Band bottom of a body-centred tetragonal array of quantum dots with space group I4/mmm

A particle in the infinite continuum has H = −∇²/(4π²) + V. The cell is spanned by perpendicular vectors of lengths 1, 1 and 1.25, with the extra translation (1/2, 1/2, 1/2). With centres in fractional coordinates, V = −0.6 in a ball of radius 0.31 centred at (0, 0, 1/2); and V = 0 elsewhere. Bound its least energy E₀.

Bounds are rounded outwards (lower ones down, upper ones up), and each term in a sum's upper bound is rounded up. Percentage widths come from the printed numbers.

The balls fill f = 2×(4π/3)×0.31³/1.25 ≈ 0.199661 of the cell. So ⟨V⟩ ≈ −0.119797, its variance is σ² ≈ 0.057527, and −0.6 ≤ E₀ ≤ −0.1197. Wave vectors are listed in the reciprocal basis, so exp(2πi G·r) is periodic for integers G = (h, j, l) with h + j + l even, and |G|² = h² + j² + 0.64l². The ground state is periodic, and every wave but the constant has kinetic energy t = |G|² ≥ 1.64. Temple's bound is ⟨V⟩ − σ²/(1.64 − 0.6 − ⟨V⟩) ≥ −0.1694. Capping all those t at 1.64 lowers H to 1.64 + V minus 1.64 times the projector on the constant. So E is a lower bound if 1.64 + V − E is positive, with harmonic mean at least 1.64. At E = −0.1633 that mean is 1/(0.199661/1.2033 + 0.800339/1.8033) ≈ 1.64002.

The Fourier coefficients are V(G) = V f F S, where F = 3(sin x − x cos x)/x³ at x = 2π|G| × radius, and S is the mean of exp(−2πi G·r) over the centres. Let w sum |V(G)|² over a set of equivalent G, so that by Parseval the w total σ². Off the constant, H ≥ t − 0.6, so by the Schur complement any E below 1.04 with Σ w/(t − 0.6 − E) ≤ ⟨V⟩ − E is a lower bound. Try E = −0.1541, with F and w calculated from unrounded values:

G | count | t | x | F | S | w | w/(t − 0.4459) ≤
(1, 0, 1) | 8 | 1.64 | 2.49 | 0.501 | −1 | 0.02884 | 0.02416
(1, 1, 0) | 4 | 2 | 2.75 | 0.420 | 1 | 0.01014 | 0.00653
(0, 0, 2) | 2 | 2.56 | 3.12 | 0.311 | 1 | 0.00278 | 0.00132
(2, 0, 0) | 4 | 4 | 3.90 | 0.109 | 1 | 0.000687 | 0.00020
(1, 1, 2) | 8 | 4.56 | 4.16 | 0.056 | 1 | 0.000355 | 0.00009
(2, 1, 1) | 16 | 5.64 | 4.63 | −0.018 | −1 | 7.49×10⁻⁵ | 0.00002
(2, 0, 2) | 8 | 6.56 | 4.99 | −0.056 | 1 | 0.000362 | 0.00006
(1, 0, 3) | 8 | 6.76 | 5.06 | −0.062 | −1 | 0.000441 | 0.00007

The remaining 0.01385, or 24% of σ², has t ≥ 8 and adds at most 0.00184. The total, 0.03429, is under ⟨V⟩ − E ≥ 0.03430, so E₀ ≥ −0.1541, which beats −0.1633.

In real space, cut out a ball of radius 0.471 around each dot, with a free (Neumann) wall, which can only lower the energy. These don't overlap, and H ≥ 0 between them. At E = −0.1979 the radial solution sin(qr)/r has q ≈ 3.984, no node, and u′/u ≈ −1.836 at r = 0.31. The outer solution, with decay rate 2.795 and no slope at the wall, has the lower value −1.837 there. Joined, they make a positive u with Hu ≥ Eu, so E₀ ≥ −0.1979, which is no better than −0.1541.

Now keep all waves below t = Λ, and write [g] for a function's matrix in them. Schur's bound subtracts ([V²] − [V]²)/(Λ − 0.6 − E) from [V]. Capping the kinetic energy at Λ replaces [V] by [1/(Λ + V − E)]⁻¹ − Λ + E, since a positive g is at least [1/g]⁻¹. Either way, E is a lower bound if t plus that matrix has no eigenvalue below E.

waves | Λ | Ritz (upper) | Schur | capped | width/(⟨V⟩ − E₀) | time
1 | 1.64 | −0.119 | −0.168 | −0.164 | 153% | 4 ms
15 | 4 | −0.1477 | −0.1533 | −0.1528 | 17% | 5 ms
59 | 8 | −0.1483 | −0.1506 | −0.1505 | 7.5% | 14 ms
161 | 16 | −0.14896 | −0.14963 | −0.14962 | 2.2% | 58 ms
395 | 29 | −0.14909 | −0.14936 | −0.14936 | 0.92% | 0.3 s
1001 | 52.8 | −0.14914 | −0.14925 | −0.14925 | 0.37% | 3.3 s

So −0.14925 ≤ E₀ ≤ −0.14914. From 161 waves on, the width falls about as Λ^−1.5. The Ritz state has kinetic energy 0.034, and 31% of its weight in the balls, which fill 20%.

Second-order perturbation theory has Σw/t ≈ 0.01759 + 0.00507 + 0.00109 + 0.00017 + 0.00008 + 0.00001 + 0.00006 + 0.00007, plus at most 0.00174. Its energy, in [−0.1457, −0.1439], is provably too high.

At other strengths:

V scaled by | ⟨V⟩ | capped, one wave | E₀ from 395 waves
−1 | 0.1198 | 0.0914 | [0.09867, 0.09886]
0.25 | −0.0299 | −0.0323 | [−0.03158, −0.03156]
1 | −0.1198 | −0.1633 | [−0.14936, −0.14909]
4 | −0.4792 | −1.3446 | [−1.1104, −1.1058]